Randomly cut springs in a harmonic cross-linked ladder: the zero-point energy

Atoms of mass 1 on the infinite cross-linked ladder (two legs, with both diagonals in every square) have one displacement x each. A site has 2 leg bonds, 1 rung bond and 2 diagonal bonds. A bond costs ½K(x_i − x_j)², with K = 1 (leg), 1 (rung) and 1 (diagonal), and each site has a tether ½x². Independently, with probability 1/3, each bond is removed.
Bound the quantum ground-state energy per atom, e, with ħ = 1.

Bounds and ranges, including those in percent, are rounded outwards (lower ends down, upper ends up). Gaps and other percentages come from the printed bounds.

Let ξ = 1 or 0 be the factor on a bond's stiffness, so that ξ_k = ⟨ξᵏ⟩ = 2/3 for every k ≥ 1. With D the force-constant matrix in mass-weighted coordinates, e = ½ tr √D per atom. This is 1.193210 to 1.193211 if every ξ = 1, and 0.499999 to 0.500001 if every ξ = 0. It is jointly concave in the ξ's and, as a trace norm, jointly convex in their square roots. By Jensen's inequality, the uniform crystal with ξ = 2/3 gives e ≤ 1.020, and that with ξ = 4/9 = ⟨√ξ⟩² gives e ≥ 0.883. Raising one ξ lowers D^(−1/2), and with it the slope of e in any other, so e is also concave in the probability. Two pure domains thus give e ≥ 2/3 × 1.193210 + 1/3 × 0.499999 ≥ 0.962.

At most μ₀ = 1 mode per atom can have ω > 0. The moments μ_k = tr Dᵏ per atom are sums over closed walks on the springs. Staying on one has the weight K(1/m_i + 1/m_j), and stepping to another at the same atom ±K/m (a tether is a spring with one end fixed). Using one bond j times brings a factor ξ_j:
μ₁ = 1 + 5ξ₁ = 13/3
μ₂ = 1 + 10ξ₁ + 10ξ₂ + 20ξ₁² = 209/9
μ₃ = 1 + 15ξ₁ + 30ξ₂ + 60ξ₁² + 20ξ₃ + 120ξ₁ξ₂ + 48ξ₁³ = 1247/9
μ₄ = 1 + 20ξ₁ + 60ξ₂ + 120ξ₁² + 80ξ₃ + 480ξ₁ξ₂ + 192ξ₁³ + 40ξ₄ + 320ξ₁ξ₃ + 180ξ₂² + 664ξ₁²ξ₂ + 4ξ₁⁴ = 71089/81

Now 2e sums ω over the modes, and μ_k sums ω²ᵏ. By Hölder's inequality, e ≤ ½√(μ₀μ₁) ≤ 1.0409 and e ≥ ½√(μ₁³/μ₂) ≥ 0.9359. Polynomials that are nonnegative for ω ≥ 0 and have no odd power beyond ω, summed over the modes, do better:
(ω − 1.5)²(ω − 2.5)²(ω² + 8ω + 19.75) = ω⁶ − 20.75ω⁴ + 238.1875ω² − 480ω + 277.734375 ≥ 0, so 960e ≤ 277.734375μ₀ + 238.1875μ₁ − 20.75μ₂ + μ₃, or e ≤ 1.0069.
ω(ω − 2)²(ω − 2.5)²(404ω³ + 3636ω² + 11821ω + 14580) = 404ω⁸ − 8682ω⁶ + 72845.25ω⁴ − 360575ω² + 364500ω ≥ 0, so 729000e ≥ 360575μ₁ − 72845.25μ₂ + 8682μ₃ − 404μ₄, or e ≥ 0.9866.

Such polynomials with n double roots need the moments up to μ_2n, and the best roots are Gauss nodes. The moments are exact, from an expansion in the fluctuations of ξ with the listed number of terms.
n | μ_2n/μ_(2n−1) | terms | e ≥ | e ≤ | gap/upper bound | seconds from n − 1 to n
2 | 6.33 | 122 | 0.9901 | 1.0069 | 1.7% | 0.002
3 | 6.77 | 964 | 1.0007 | 1.0043 | 0.36% | 0.003
4 | 7.03 | 6731 | 1.00316 | 1.00392 | 0.076% | 0.01
5 | 7.22 | 43152 | 1.003705 | 1.003865 | 0.016% | 0.1
6 | 7.36 | 263854 | 1.003821 | 1.003857 | 0.0036% | 0.8
7 | 7.48 | 1556136 | 1.003846 | 1.003855 | 0.00090% | 7
In all, 1.003846 ≤ e ≤ 1.003855.

The random mixture lies 4.334% to 4.336% above two pure domains. At other probabilities, with n = 6:
probability | μ₁ | μ₂ | e ≥ | e ≤ | excess over domains
0.1 | 5.5 | 35.2 | 1.139480 | 1.139515 | 1.387% to 1.391%
0.25 | 4.75 | 27.25 | 1.054110 | 1.054145 | 3.353% to 3.357%
0.5 | 3.5 | 16 | 0.896062 | 0.896097 | 5.841% to 5.847%
0.75 | 2.25 | 7.25 | 0.713035 | 0.713051 | 5.900% to 5.904%
0.9 | 1.5 | 3.2 | 0.588992 | 0.588994 | 3.454% to 3.456%